Ising model on the pyrochlore lattice, with J₁, J₃′, J₄ and h

The infinite pyrochlore lattice has sites (0,0,0), (1,1,0), (1,0,1), (0,1,1), repeated with periods (2,2,0), (2,0,2) and (0,2,2), with metric R² = x² + y² + z². Each site has a spin σ = ±1, and H = Σ J σᵢσⱼ − Σ h σᵢ, counting each pair once, with couplings labelled by symmetry class.

class | R² | example | pairs per site
1 | 2 | (0,0,0) to (1,1,0) | 3
3′ | 8 | (0,0,0) to (2,2,0), a site at its midpoint | 3
4 | 10 | (0,0,0) to (−3,1,0) | 6

Bound the ground-state energy per site, E₀, for (J₁, J₃′, J₄, h) = (4, −2, 2, 1), (10, 8, −2, 1), (−4, 1, 1, 1), (5, 1, −2, 1) and (3, 1, 1, 7).

With spatial averages M = ⟨σ⟩ and C = ⟨σᵢσⱼ⟩, the energy per site is E = 3J₁C₁ + 3J₃′C₃′ + 6J₄C₄ − hM. An inequality that holds in every state of a small cluster can be averaged over all the cluster's symmetry images. That makes it a linear constraint on these moments in any configuration, periodic or not. Below, a, b, c, … are the values on a cluster's sites, in order, and brackets give the classes of their pairs. Each step adds a constraint that the last optimum violates, and minimizes E again. The steps were picked from a wider search, with the final certificate known.

For (4, −2, 2, 1), E = −M + 12C₁ − 6C₃′ + 12C₄. Term by term, E ≥ −31 at the moments (M, C₁, C₃′, C₄) = (1, −1, 1, −1).
On the pair a (0,0,0), b (−3,1,0) [in class 4], L₁ = ⟨(1−a)(1−b)⟩ = 1 − 2M + C₄ ≥ 0. It was −2 at the last optimum; now linear programming gives E ≥ −30 at (0, −1, 1, −1).
On the triangle a (0,0,0), b (−3,1,0), c (0,1,1) [ac in class 1; ab, bc in 4], ⟨(a+b+c)²⟩ = 3 + 2C₁ + 4C₄ ≥ 1, as the sum is odd, so L₂ = 1 + C₁ + 2C₄ ≥ 0. It was −2; now E ≥ −37/2 at (1/2, −1, 1, 0).
On (0,0,0), (1,1,0), (1,0,1) [all pairs in class 1], (a+b+c)² ≥ 1 gives L₃ = 1 + 3C₁ ≥ 0. It was −2; now E ≥ −43/3 at (1/3, −1/3, 1, −1/3).
On the regular tetrahedron a (0,0,0), b (1,1,0), c (1,0,1), d (0,1,1) [all pairs in class 1], ⟨(a+b+c+d−1)²⟩ = 5 − 8M + 12C₁ ≥ 1, so L₄ = 1 − 2M + 3C₁ ≥ 0. It was −2/3; now E ≥ −14 at (0, −1/3, 1, −1/3).
The certificate is E + 14 = 6L₂ + (3/2)L₃ + (1/2)L₄ + 6(1 − C₃′), in which no term is negative. From above, a search of periodic cells suggests σ = −1 only where x ≡ 1 mod 2 (4-site cell). Per cell 8 of 12, 0 of 12 and 16 of 24 pairs are antiparallel, which matches the optimum, so E₀ = −14.
Relative to the ordering energy (a uniformly random configuration’s energy minus this one’s), 14, the gap went 121%, 114%, 32%, 2.4%, 0, and dropping one constraint reopens it to 57% (L₂), 21% (L₃) or 2.4% (L₄). For general couplings the multipliers are 3J₄ on L₂, (2J₁ − 2J₄ − h)/2 on L₃, h/2 on L₄ and −3J₃′ on (1 − C₃′). Varying h alone, the proof holds for 0 ≤ h ≤ 4.

For (10, 8, −2, 1), E = −M + 30C₁ + 24C₃′ − 12C₄. With L₁ to L₄, E ≥ −46 at (0, −1/3, −1, 1).
On (0,0,0), (1,1,0), (2,2,0) [ab, bc in 1; ac in 3′], (a+b+c)² ≥ 1 gives L₅ = 1 + 2C₁ + C₃′ ≥ 0. It was −2/3; now E ≥ −73/2 at (1/2, 0, −1, 1).
On (0,0,0), (2,2,0) [in class 3′], L₆ = ⟨(1−a)(1−b)⟩ = 1 − 2M + C₃′ ≥ 0. It was −1; now E ≥ −36 at (0, 0, −1, 1).
On (3,−1,0), (0,0,0), (2,2,0) [bc in 3′; ab, ac in 4], (b+c−a)² ≥ 1 gives L₇ = 1 + C₃′ − 2C₄ ≥ 0. It was −2; now E ≥ −24 at (0, 0, −1, 0).
The certificate is E + 24 = 15L₅ + (1/2)L₆ + 6L₇ + (5/2)(1 + C₃′). Take σ = −1 only at (0,0,0), (1,1,0), (−2,2,0), (−1,3,0), (1,0,1), (0,1,1), (3,2,1), (2,3,1), (0,−2,2), (−2,0,2), (3,1,2), (1,3,2), (0,−1,3), (−1,0,3), (2,1,3), (1,2,3), with periods (4,4,0), (4,0,4), (0,4,4) (32-site cell). Per cell 48 of 96, 96 of 96 and 96 of 192 pairs are antiparallel, which matches the optimum, so E₀ = −24.
Relative to the ordering energy, 24, the gap went 92%, 52%, 50%, 0, and dropping one constraint reopens it to 42% (L₅), 2.1% (L₆) or 50% (L₇). As C₁ = (1/2)L₅ − (1/2)(1 + C₃′), any configuration within ε of E₀ has −(1/5)ε ≤ C₁ ≤ (1/30)ε.

For (−4, 1, 1, 1), E = −M − 12C₁ + 3C₃′ + 6C₄. With L₁ to L₇, E ≥ −21 at (0, 1, −1, −1).
On the sites of L₅, (a−b+c)² ≥ 1 gives L₈ = 1 − 2C₁ + C₃′ ≥ 0. It was −2; now E ≥ −15 at (0, 1, 1, −1).
On the tetrahedron a (2,−1,1), b (1,0,1), c (0,0,0), d (−1,−1,0) [ab, bc, cd in 1; da in 4], one of a = b, b = c, c = d, d ≠ a must fail. Their failure rates obey 3(1 − C₁)/2 + (1 + C₄)/2 ≥ 1, or L₉ = 2 − 3C₁ + C₄ ≥ 0. It was −2; now E ≥ −10 at (1/7, 3/7, −1/7, −5/7).
On the sites of L₇, (a+b+c)² ≥ 1 gives L₁₀ = 1 + C₃′ + 2C₄ ≥ 0. It was −4/7; now E ≥ −37/4 at (1/4, 1/2, 0, −1/2).
On a (3,0,−1), b (3,−1,0), c (0,0,0), d (1,1,0), e (2,2,0), f (2,0,2) [ab, cd, de in 1; ad, ae, bf, df in a further class 2, with R² = 6; bd, ef in a further class 3, with R² = 8; ce, cf in 3′; ac, af, bc, be in 4], ⟨(a+b+c−d+e+f−1)²⟩ = 7 − 8M − 2C₁ + 4C₃′ + 8C₄ ≥ 1, so L₁₁ = 3 − 4M − C₁ + 2C₃′ + 4C₄ ≥ 0. It was −1/2; now E ≥ −73/8 at (1/8, 1/2, 0, −1/2).
On a (3,−1,0), b (0,0,0), c (1,1,0), d (2,2,0), e (2,−1,1), f (1,0,1), g (2,0,2), add these lines, whose means follow the arrows:
  c − (a + b + d) → −2M
  −(ae + bc + bf + cd + ef + fg) → −6C₁
  2bd + bg → 3C₃′
  2(ab + ad) → 4C₄
  ag − df → 0, in class 2
  dg − ac → 0, in class 3
Over 2⁷ states the least sum is −5, so L₁₂ = 5 − 2M − 6C₁ + 3C₃′ + 4C₄ ≥ 0. It was −1/4; now E ≥ −9 at (0, 1/2, 0, −1/2).
The certificate is E + 9 = (3/4)L₈ + (5/2)L₉ + (3/4)L₁₀ + (1/2)L₁₂. Take σ = −1 only where x + y − z ≡ 0, 2 mod 8 (8-site cell). Per cell 6 of 24, 12 of 24 and 36 of 48 pairs are antiparallel, which matches the optimum, so E₀ = −9.
Relative to the ordering energy, 9, the gap went 133%, 67%, 11%, 2.8%, 1.4%, 0, and dropping one constraint reopens it to 11% (L₈), 56% (L₉), 4.8% (L₁₀) or 1.4% (L₁₂). The simpler choice of σ = +1 everywhere has moments (1, 1, 1, 1), so the certificate's nonzero terms are L₁₀ = 4 and L₁₂ = 4, and it lies (3/4)·4 + (1/2)·4 = 5 above the lower bound.

For (5, 1, −2, 1), E = −M + 15C₁ + 3C₃′ − 12C₄. With L₁ to L₁₂, E ≥ −14 at (0, −1/3, 1, 1).
On the sites of L₂, (a−b+c)² ≥ 1 gives L₁₃ = 1 + C₁ − 2C₄ ≥ 0. It was −4/3; now E ≥ −10 at (0, −1/3, −1/3, 1/3).
On a (3,−1,0), b (0,0,0), c (1,1,0), d (2,2,0), e (1,0,1), f (2,0,2) [bc, be, cd, ce, ef in 1; ae, af, cf, de in 2; ac, df in 3; bd, bf in 3′; ab, ad in 4], ⟨(2b+c+d+e+f−a)²⟩ = 9 + 14C₁ + 8C₃′ − 6C₄ ≥ 1, so L₁₄ = 4 + 7C₁ + 4C₃′ − 3C₄ ≥ 0. It was −2/3; now E ≥ −19/2 at (0, −1/3, −1/6, 1/3).
On a (1,2,−1), b (3,−1,0), c (0,0,0), d (1,1,0), e (2,2,0), f (2,−1,1), g (1,0,1), k (0,1,1), l (3,2,1), add:
  3(bf + el) + ae + cd + cg + ck + dg + dk + fg + gk → 14C₁
  2fk + al + ce → 4C₃′
  −(bc + kl) − 3(be + bl + ef + fl) → −14C₄
  df − ek → 0, in class 2
  bk + cl − (ab + af) → 0, in a further class 5, with R² = 14
Over 2⁹ states the least sum is −8, so L₁₅ = 4 + 7C₁ + 2C₃′ − 7C₄ ≥ 0. It was −1; now E ≥ −8 at (0, −1/3, 1/3, 1/3).
The certificate is E + 8 = (3/4)L₃ + (1/2)L₄ + (3/4)L₁₃ + (3/2)L₁₅. Take σ = −1 only at (0,0,0), (1,5,0), (1,0,1), (3,2,1), (2,3,1), (0,5,1), (0,2,2), (1,3,2), with periods (2,0,2), (2,4,−2), (−2,4,2) (16-site cell). Per cell 32 of 48, 16 of 48 and 32 of 96 pairs are antiparallel, which matches the optimum, so E₀ = −8.
Relative to the ordering energy, 8, the gap went 75%, 25%, 19%, 0, and dropping one constraint reopens it to 14% (L₃), 8.3% (L₄), 3.6% (L₁₃) or 19% (L₁₅). For general couplings the multipliers are (4J₁ − 7J₃′ + 4J₄ − 2h)/4 on L₃, h/2 on L₄, (−21J₃′ − 12J₄)/4 on L₁₃ and 3J₃′/2 on L₁₅. Varying h alone, the proof holds for 0 ≤ h ≤ 5/2.

For (3, 1, 1, 7), E = −7M + 9C₁ + 3C₃′ + 6C₄. With L₁ to L₁₅, E ≥ −44/7 at (2/7, −1/7, −3/7, −2/7).
On the tetrahedron a (0,0,0), b (−3,1,0), c (−3,0,1), d (0,1,1) [ad, bc in 1; ab, ac, bd, cd in 4], ⟨(a+b+c+d−1)²⟩ = 5 − 8M + 4C₁ + 8C₄ ≥ 1, so L₁₆ = 1 − 2M + C₁ + 2C₄ ≥ 0. It was −2/7; now E ≥ −31/5 at (1/5, −1/5, −3/5, −1/5).
On a (0,0,0), b (1,1,0), c (2,2,0), d (3,3,0), e (1,0,1), f (0,1,1), g (3,2,1), k (2,3,1), l (2,0,2), m (3,1,2), o (0,2,2), p (1,3,2), r (3,0,3), s (2,1,3), t (1,2,3), add:
  −(b + c + e + g + l + m) − 2(a + d + r) → −12M
  3(bc + el + gm) + 2(ab + ae + cd + dg + lr + mr) + af + dk + fo + kp + rs + st → 27C₁
  2(ac + al + bd + dm + er + gr) + ao + dp + rt → 15C₃′
  bs + bt + cs + ct + ek + ep + fg + fm + go + kl + lp + mo → 12C₄
Over 2¹⁵ states the least sum is −18, so L₁₇ = 6 − 4M + 9C₁ + 5C₃′ + 4C₄ ≥ 0. It was −2/5; now E ≥ −6 at (0, −1/3, −1/3, −1/3).
The certificate is E + 6 = L₄ + (1/2)L₁₀ + (3/2)L₁₆ + (1/2)L₁₇. Take σ = −1 only where 2x + y ≡ 0, 1 mod 4 (8-site cell). Per cell 16 of 24, 16 of 24 and 32 of 48 pairs are antiparallel, which matches the optimum, so E₀ = −6.
Relative to the ordering energy, 6, the gap went 4.8%, 3.3%, 0, and dropping one constraint reopens it to 5.6% (L₄), 4.8% (L₁₆) or 3.3% (L₁₇). Dropping just L₁₀ costs nothing. The simpler choice of σ = −1 only where x ≡ 1 mod 2 (4-site cell) has moments (0, −1/3, 1, −1/3), so the certificate's nonzero terms are L₁₀ = 4/3 and L₁₇ = 20/3, and it lies (1/2)·(4/3) + (1/2)·(20/3) = 4 above the lower bound.

The searches whose results were kept took 3 s.